Three strictly correlated electrons in a dot of 14 squares

In the continuous plane, the density ρ is constant on unit squares, listed with their lowest corners: A (0,0) 0.05, B (1,0) 0.1, C (0,1) 0.2, D (1,1) 0.3, E (0,2) 0.35, F (1,2) 0.45, G (2,2) 0.35, H (3,2) 0.1, J (0,3) 0.25, K (1,3) 0.35, L (2,3) 0.25, M (3,3) 0.1, P (0,4) 0.1, Q (0,5) 0.05. Pairs at distance d repel with w = 1/√(d² + 1). V is the least mean repulsion of any plan, a joint distribution of the 3 positions with density ρ.

Bounds on V are rounded outwards (lower ones down, upper ones up), and the constant κ is rounded up. Gaps come from the printed numbers.

With ∫rρ = (4.5, 8) and ∫r²ρ = 33.80, the mean d² of a pair is at most (33.80 − 84.25/3) ≈ 5.72, which would need a fixed centre of mass. As w is falling and convex in d², V ≥ 1.157.

A plan on cell centres becomes a continuous one, with the same distances, when all particles slide together across their cells. This one gives V ≤ 1.375:
probability | cells | d² | repulsion, rounded
0.05 | AFK | 5, 10, 1 | 0.4082 + 0.3015 + 0.7071 = 1.4168
0.05 | BFJ | 4, 10, 2 | 0.4472 + 0.3015 + 0.5774 = 1.3261
0.05 | BFK | 4, 9, 1 | 0.4472 + 0.3162 + 0.7071 = 1.4705
0.2 | CGK | 5, 5, 2 | 0.4082 + 0.4082 + 0.5774 = 1.3938
0.15 | DEL | 2, 5, 5 | 0.5774 + 0.4082 + 0.4082 = 1.3938
0.05 | DFP | 1, 10, 5 | 0.7071 + 0.3015 + 0.4082 = 1.4168
0.1 | DJL | 5, 5, 4 | 0.4082 + 0.4082 + 0.4472 = 1.2636
0.1 | EFM | 1, 10, 5 | 0.7071 + 0.3015 + 0.4082 = 1.4168
0.05 | EGK | 4, 2, 2 | 0.4472 + 0.5774 + 0.5774 = 1.6020
0.05 | EGQ | 4, 9, 13 | 0.4472 + 0.3162 + 0.2673 = 1.0307
0.05 | FGP | 1, 5, 8 | 0.7071 + 0.4082 + 0.3333 = 1.4486
0.1 | FHJ | 4, 2, 10 | 0.4472 + 0.5774 + 0.3015 = 1.3261

For a lower bound, take any plan and round each coordinate up or down at random, independently and without bias, to a mesh of spacing h. That adds a variance of h²/6 on average, so if w″ ≤ κ the repulsion rises by at most κh²/6 for each pair and axis, or κh² in all. Here w″ peaks at d² = 1.5, and κ = 0.203 suffices. Whatever the plan, each cell's weight goes equally to its corners, giving node occupations m. So for any potential u on the nodes, the rounded plan costs at least the mesh bound, Σmu + min(repulsion − Σu), minimized over all their configurations. For h = 1, with an optimal u rounded:
y = 0, x = 0, 1, 2: m = 0.0125, 0.0375, 0.025; u = 0.099, 0.152, 0.134
y = 1, x = 0, 1, 2: m = 0.0625, 0.1625, 0.1; u = 0.244, 0.349, 0.331
y = 2, x = 0, 1, 2, 3, 4: m = 0.1375, 0.325, 0.275, 0.1125, 0.025; u = 0.406, 0.625, 0.62, 0.391, 0.194
y = 3, x = 0, 1, 2, 3, 4: m = 0.15, 0.35, 0.35, 0.2, 0.05; u = 0.442, 0.717, 0.705, 0.411, 0.214
y = 4, x = 0, 1, 2, 3, 4: m = 0.0875, 0.175, 0.15, 0.0875, 0.025; u = 0.314, 0.461, 0.451, 0.306, 0.124
y = 5, x = 0, 1: m = 0.0375, 0.0375; u = 0.132, 0.222
y = 6, x = 0, 1: m = 0.0125, 0.0125; u = 0, 0.041
Rounded down, Σmu is 1.47 and the minimum is −0.2503, with particles at (2, 0), (0, 3) and (2, 3).

Finer meshes, with upper bounds from sliding plans across cells of side h (the best of which stands for V in gap/V), give
h | nodes | mesh bound | κh², rounded up | V ≥ | V ≤ | gap/V | time
1 | 25 | 1.219 | 0.203 | 1.016 | 1.375 | 28% | 0.03 s
1/2 | 77 | 1.272 | 0.051 | 1.221 | 1.307 | 6.6% | 0.1 s
1/3 | 157 | 1.281 | 0.023 | 1.258 | 1.297 | 3.0% | 0.4 s
1/4 | 265 | 1.2851 | 0.0127 | 1.2724 | 1.2934 | 1.6% | 2 s

Averages over the finest plan (uncertified):
one electron in | the others' centre | nearest neighbour
A, around (0.5, 0.5) | (1.8, 3.1) | 2.3
B, around (1.5, 0.5) | (1.5, 3.1) | 2.3
C, around (0.5, 1.5) | (2.0, 3.0) | 1.9
D, around (1.5, 1.5) | (1.5, 3.3) | 1.7
E, around (0.5, 2.5) | (2.0, 2.8) | 1.6
F, around (1.5, 2.5) | (1.5, 2.8) | 1.6
G, around (2.5, 2.5) | (0.9, 2.9) | 1.7
H, around (3.5, 2.5) | (1.0, 2.8) | 2.2
J, around (0.5, 3.5) | (2.0, 2.4) | 1.8
K, around (1.5, 3.5) | (1.5, 2.1) | 1.7
L, around (2.5, 3.5) | (1.1, 2.1) | 1.8
M, around (3.5, 3.5) | (1.0, 2.4) | 2.3
P, around (0.5, 4.5) | (1.7, 2.3) | 2.3
Q, around (0.5, 5.5) | (1.5, 2.4) | 3.1